Free energy of the five-state Potts ferromagnet on the medial martini lattice

The infinite medial martini lattice has sites A to F in each cell (x,y). The bonds are A–B, A–C, A–E(1,−1), A–F(0,−1), B–C, B–D, B–E, C–D, C–F, D–E, D–F, E–F(−1,0) and their translates, where a bare letter means cell 0. Each site has one of the colours a, b, c, d, e, and δᵢⱼ is 1 for equal colours and 0 otherwise. The Boltzmann weight has a factor 3^δᵢⱼ for each bond. Z sums these weights on a box of N sites with free boundaries. Bound p = lim (ln Z)/N, which is −βf per site.

Bounds are rounded outwards (lower ones down, upper ones up). Gaps and percentages come from the printed numbers.

Give the states a, b, c, d, e independent probabilities (1/55, 1/55, 1/55, 51/55, 1/55) on every site. By Gibbs–Bogoliubov, p is at least any state's entropy plus its mean log weight, here 0.3615 + 1.7223 ln 3, so p ≥ 2.2536.

Order the sites by y, then x, then letter, and write the weight as a product of one factor W per site, which depends on that site and on a few earlier ones, its shield. Summing over the last site turns its W into a number R(shield), and so on backwards, so each site multiplies Z by between min R and max R. Moving a positive factor from some sites in one W to their translates in another leaves p unchanged, and can make R more even. Each site is numbered 0, and its shield 1, 2, … is the first k of its list, but always includes those before the semicolon, with which it interacts.
A: E(1,−1), F(0,−1); F(−1,0), E(2,−1), F(1,−1), E(3,−1), F(2,−1)
B: A; F(−1,0), E(2,−1), F(1,−1), E(−1,0), F(−2,0), E(3,−1)
C: B, A; F(−1,0), E(2,−1), F(1,−1), E(3,−1), F(2,−1)
D: C, B; F(−1,0), E(2,−1), F(1,−1), E(3,−1), F(2,−1)
E: D, B, F(−1,0); E(−1,0), F(−2,0), C, E(−2,0)
F: D, C; E(2,−1), F(1,−1), E(3,−1), F(2,−1), E
Shield states are listed up to permuting the colours.

With nothing moved, only the sites that interact with site 0 matter.
A: W = 3^(δ₀₁ + δ₀₂), so R(aa) = 9 + 4 = 13, R(ab) = 2×3 + 3 = 9.
B: W = 3^δ₀₁, and R = 3 + 4 = 7 always.
C: W = 3^(δ₀₁ + δ₀₂), so R(aa) = 9 + 4 = 13, R(ab) = 2×3 + 3 = 9.
D: W = 3^(δ₀₁ + δ₀₂), so R(aa) = 9 + 4 = 13, R(ab) = 2×3 + 3 = 9.
E: W = 3^(δ₀₁ + δ₀₂ + δ₀₃), so R(aaa) = 27 + 4 = 31, R(aab) = R(aba) = R(abb) = 9 + 3 + 3 = 15, R(abc) = 3×3 + 2 = 11.
F: W = 3^(δ₀₁ + δ₀₂), so R(aa) = 9 + 4 = 13, R(ab) = 2×3 + 3 = 9.
Hence 9 × 7 × 9 × 9 × 11 × 9 ≤ e^(6p) ≤ 13 × 7 × 13 × 13 × 31 × 13, and 2.188 ≤ p ≤ 2.607.

At k = 1, move factors from 1,2 of A to 0,3 of E; 1,2 of C to 0,1 of B; 1,2 of D to 0,1 of C; 1,2 of E to 0,2 of D and 1,2 of F to 0,1 of D.
A: W = 3^(δ₀₁ + δ₀₂) · (7/10)^δ₁₂, so R(aa) = 63/10 + 4×7/10 = 91/10, R(ab) = 2×3 + 3 = 9.
B: W = 3^δ₀₁ · (9/5)^δ₀₁, and R = 27/5 + 4 = 47/5 always.
C: W = 3^(δ₀₁ + δ₀₂) · (5/9)^δ₁₂ · 2^δ₀₁, so R(aa) = 10 + 4×5/9 = 110/9, R(ab) = 6 + 3 + 3 = 12.
D: W = 3^(δ₀₁ + δ₀₂) · (1/2)^δ₁₂ · (10/7)^(δ₀₁ + δ₀₂), so R(aa) = 450/49 + 4×1/2 = 548/49, R(ab) = 2×30/7 + 3 = 81/7.
E: W = 3^(δ₀₁ + δ₀₂ + δ₀₃) · (10/7)^(δ₀₃ − δ₁₂), so R(aaa) = 27 + 4×7/10 = 149/5, R(aab) = 63/10 + 3 + 3×7/10 = 57/5, R(aba) = R(abb) = 90/7 + 3 + 3 = 132/7, R(abc) = 2×3 + 30/7 + 2 = 86/7.
F: W = 3^(δ₀₁ + δ₀₂) · (7/10)^δ₁₂, so R(aa) = 63/10 + 4×7/10 = 91/10, R(ab) = 2×3 + 3 = 9.
Hence 9 × 47/5 × 12 × 548/49 × 57/5 × 9 ≤ e^(6p) ≤ 91/10 × 47/5 × 110/9 × 81/7 × 149/5 × 91/10, and 2.328 ≤ p ≤ 2.501.

At k = 2, move factors from 1,2 of A to 0,3 of E; 1,2 of C to 0,1 of B; 1,2 of D to 0,1 of C; 2,3 of E to 0,2 of B; 1,2 of E to 0,2 of D and 1,2 of F to 0,1 of D.
A: W = 3^(δ₀₁ + δ₀₂) · (7/10)^δ₁₂, so R(aa) = 63/10 + 4×7/10 = 91/10, R(ab) = 2×3 + 3 = 9.
B: W = 3^δ₀₁ · (9/5)^δ₀₁ · (8/5)^δ₀₂, so R(aa) = 216/25 + 4 = 316/25, R(ab) = 27/5 + 8/5 + 3 = 10.
C: W = 3^(δ₀₁ + δ₀₂) · (5/9)^δ₁₂ · (17/9)^δ₀₁, and R = 85/9 + 4×5/9 = 35/3 always.
D: W = 3^(δ₀₁ + δ₀₂) · (9/17)^δ₁₂ · (7/5)^δ₀₂ · (10/7)^δ₀₁, so R(aa) = 162/17 + 4×9/17 = 198/17, R(ab) = 30/7 + 21/5 + 3 = 402/35.
E: W = 3^(δ₀₁ + δ₀₂ + δ₀₃) · (10/7)^δ₀₃ · (5/8)^δ₂₃ · (5/7)^δ₁₂, so R(aaa) = 3375/196 + 4×25/56 = 3725/196, R(aab) = 45/7 + 150/49 + 3×5/7 = 570/49, R(aba) = 90/7 + 3 + 3 = 132/7, R(abb) = 15/8 + 225/28 + 3×5/8 = 165/14, R(abc) = 2×3 + 30/7 + 2 = 86/7.
F: W = 3^(δ₀₁ + δ₀₂) · (7/10)^δ₁₂, so R(aa) = 63/10 + 4×7/10 = 91/10, R(ab) = 2×3 + 3 = 9.
Hence 9 × 10 × 35/3 × 402/35 × 570/49 × 9 ≤ e^(6p) ≤ 91/10 × 316/25 × 35/3 × 198/17 × 3725/196 × 91/10, and 2.341 ≤ p ≤ 2.469.

Next, arbitrary moved factors are optimized for each side separately, the lower one by a local search. The upper bound is then the Markov entropy decomposition, which replaces the entropy per site by that of a site given its shield. Gaps are relative to Δ = p − 2.0489, the gain over uniformly random states, which is 0.332 at the midpoint of the best bounds.
k | shield states | p ≥ | p ≤ | gap/Δ | time
1 | 14 | 2.337 | 2.474 | 41% | 0.1 s
2 | 15 | 2.346 | 2.467 | 36% | 0.1 s
3 | 30 | 2.372 | 2.406 | 10% | 0.2 s
4 | 90 | 2.376 | 2.392 | 4.8% | 0.3 s
5 | 312 | 2.3783 | 2.3846 | 1.9% | 1 s
6 | 1,212 | 2.3785 | 2.3840 | 1.7% | 11 s
7 | 5,130 | 2.3792 | 2.3832 | 1.2% | 12 s

The Bethe approximation, 2.2824, lies 29% of Δ below the best lower bound. At k = 5, the upper bound is 2.607 with nothing moved, no better with one-site factors, 2.3906 with pairs, 2.3849 with triples and 2.3846 with four-site factors, as with all factors.

The local distribution that attains the k = 7 upper bound has, uncertified, ⟨δᵢⱼ⟩ = 0.607, against 0.861 in the product state. With the weight 3^(δᵢⱼ) changed to w^(δᵢⱼ), the bounds on p are these.
w | product state ≥ | k = 5 ≥ | k = 5 ≤
3/2 | 1.771 | 1.80274667 | 1.80274688
2 | 1.886 | 1.991911 | 1.991949
5/2 | 1.975 | 2.18399 | 2.18480
3 | 2.253 | 2.3783 | 2.3846
4 | 2.788 | 2.796 | 2.815
5 | 3.225 | 3.2254 | 3.2313
8 | 4.159 | 4.15986 | 4.16028